Landau levels with both Rashba and Dresselhaus coupling

An electron in the continuum plane has H = ½π² + (σ_xπ_y − σ_yπ_x) + 0.1(σ_xπ_x − σ_yπ_y) − ½σ_z, with π = p + (−y, x) for a field B = 2, Pauli matrices σ and ħ = m = e = 1. With n the Landau index, the parity (−1)ⁿσ_z is conserved. Enclose E, the third Landau level of parity +1.

Bounds, including intermediate ones, are rounded outwards (lower ones down, upper ones up). Relative gaps and percentages come from the printed numbers.

The state (n, σ_z) has energy 2(n + ½) − ½σ_z. The Rashba term joins (n, ↑) to (n + 1, ↓), with the squared element 2·2·1²(n + 1) = 4(n + 1). The Dresselhaus term joins (n, ↓) to (n + 1, ↑), with 0.04(n + 1). The sector is a chain with energies aᵢ and bonds bᵢ from i to i + 1:
i | n, spin | aᵢ | bᵢ²
0 | 0, ↑ | 0.5 | 4
1 | 1, ↓ | 3.5 | 0.08
2 | 2, ↑ | 4.5 | 12
3 | 3, ↓ | 7.5 | 0.16
4 | 4, ↑ | 8.5 | 20
5 | 5, ↓ | 11.5 | 0.24
6 | 6, ↑ | 12.5 | 28
7 | 7, ↓ | 15.5 | 0.32

Cutting the chain gives upper bounds. For lower bounds, Cauchy–Schwarz trades each bond b of the tail for shifts −w and −b²/w of its two sites. If the tail then stays above ε, there are at most as many levels below ε as negative pivots dᵢ = aᵢ − ε − bᵢ²/dᵢ₊₁.

Keep 3 sites, with w alternating between 4 and 0.4 from b₂ on. Site 3 becomes 7.5 − 0.4 − 12/4 ≥ 4.10, and site 4 becomes 8.5 − 4 − 0.16/0.4 ≥ 4.10. Every two sites these rise by 2.0 and 3.8. At ε = 4.09:
  d₂ = 0.41 − 4 ≈ −3.59
  d₁ = −0.59 + 0.08/3.59 ≈ −0.568
  d₀ = −3.59 + 4/0.568 ≈ 3.5
With two negative pivots, E ≥ 4.09. The plain cut at ε = 4.76 has
  d₂ = −0.26
  d₁ = −1.26 + 0.08/0.260 ≈ −0.9523
  d₀ = −4.26 + 4/0.9523 ≈ −0.060
With three negative pivots, E ≤ 4.76.

Keep 6 sites, with w alternating between 0.045 and 2.6 from b₅ on. Site 6 becomes 12.5 − 2.6 − 0.24/0.045 ≥ 4.566666, and site 7 becomes 15.5 − 0.045 − 28/2.6 ≥ 4.685769. Every two sites these rise by 2.2 and 0.92. At ε = 4.515103:
  d₅ = 6.984897 − 0.045 ≈ 6.9399
  d₄ = 3.984897 − 20/6.9399 ≈ 1.10301
  d₃ = 2.984897 − 0.16/1.10301 ≈ 2.8398394
  d₂ = −0.015103 − 12/2.8398394 ≈ −4.240694
  d₁ = −1.015103 + 0.08/4.240694 ≈ −0.99623816
  d₀ = −4.015103 + 4/0.99623816 ≈ 0.0000012
With two negative pivots, E ≥ 4.515103. The plain cut at ε = 4.515116 has
  d₅ = 6.984884
  d₄ = 3.984884 − 20/6.984884 ≈ 1.121558
  d₃ = 2.984884 − 0.16/1.121558 ≈ 2.8422253
  d₂ = −0.015116 − 12/2.8422253 ≈ −4.2371599
  d₁ = −1.015116 + 0.08/4.2371599 ≈ −0.996235429
  d₀ = −4.015116 + 4/0.996235429 ≈ −0.00000081
With three negative pivots, E ≤ 4.515116.

In exact arithmetic, with gaps relative to the cyclotron energy 2:
sites | first w | lower | upper | relative gap | seconds
3 | 4 | 4.09 | 4.76 | 0.34 | 0.03
4 | 0.17 | 4.51497 | 4.51587 | 4.5e-4 | 0.04
5 | 2.9 | 4.51509 | 4.51566 | 2.9e-4 | 0.04
6 | 0.045 | 4.515103 | 4.515116 | 6.5e-6 | 0.04
8 | 0.034 | 4.515103454 | 4.515103473 | 9.5e-9 | 0.03

The eigenstate's weights on sites 0 to 5 are about 0.19686, 0.79338, 0.00353, 0.00525, 6.9e-4 and 2.9e-4 (uncertified). They give ⟨σ_z⟩ ≈ −0.598. Second-order perturbation theory from site 2 gives 4.5 + 0.08/1 − 12/3 ≈ 0.580, which is below the best lower bound by 197% of 2.

The first three levels of each parity:
parity | level | lower | upper
+1 | 1 | −0.50459 | −0.50458
+1 | 2 | 2.19816 | 2.19817
+1 | 3 | 4.51510 | 4.51511
−1 | 1 | 0.75106 | 0.75107
−1 | 2 | 1.53714 | 1.53715
−1 | 3 | 3.70352 | 3.70353
The ground level has parity +1, and the first gap lies between 1.25564 and 1.25566, against 1 without spin–orbit coupling.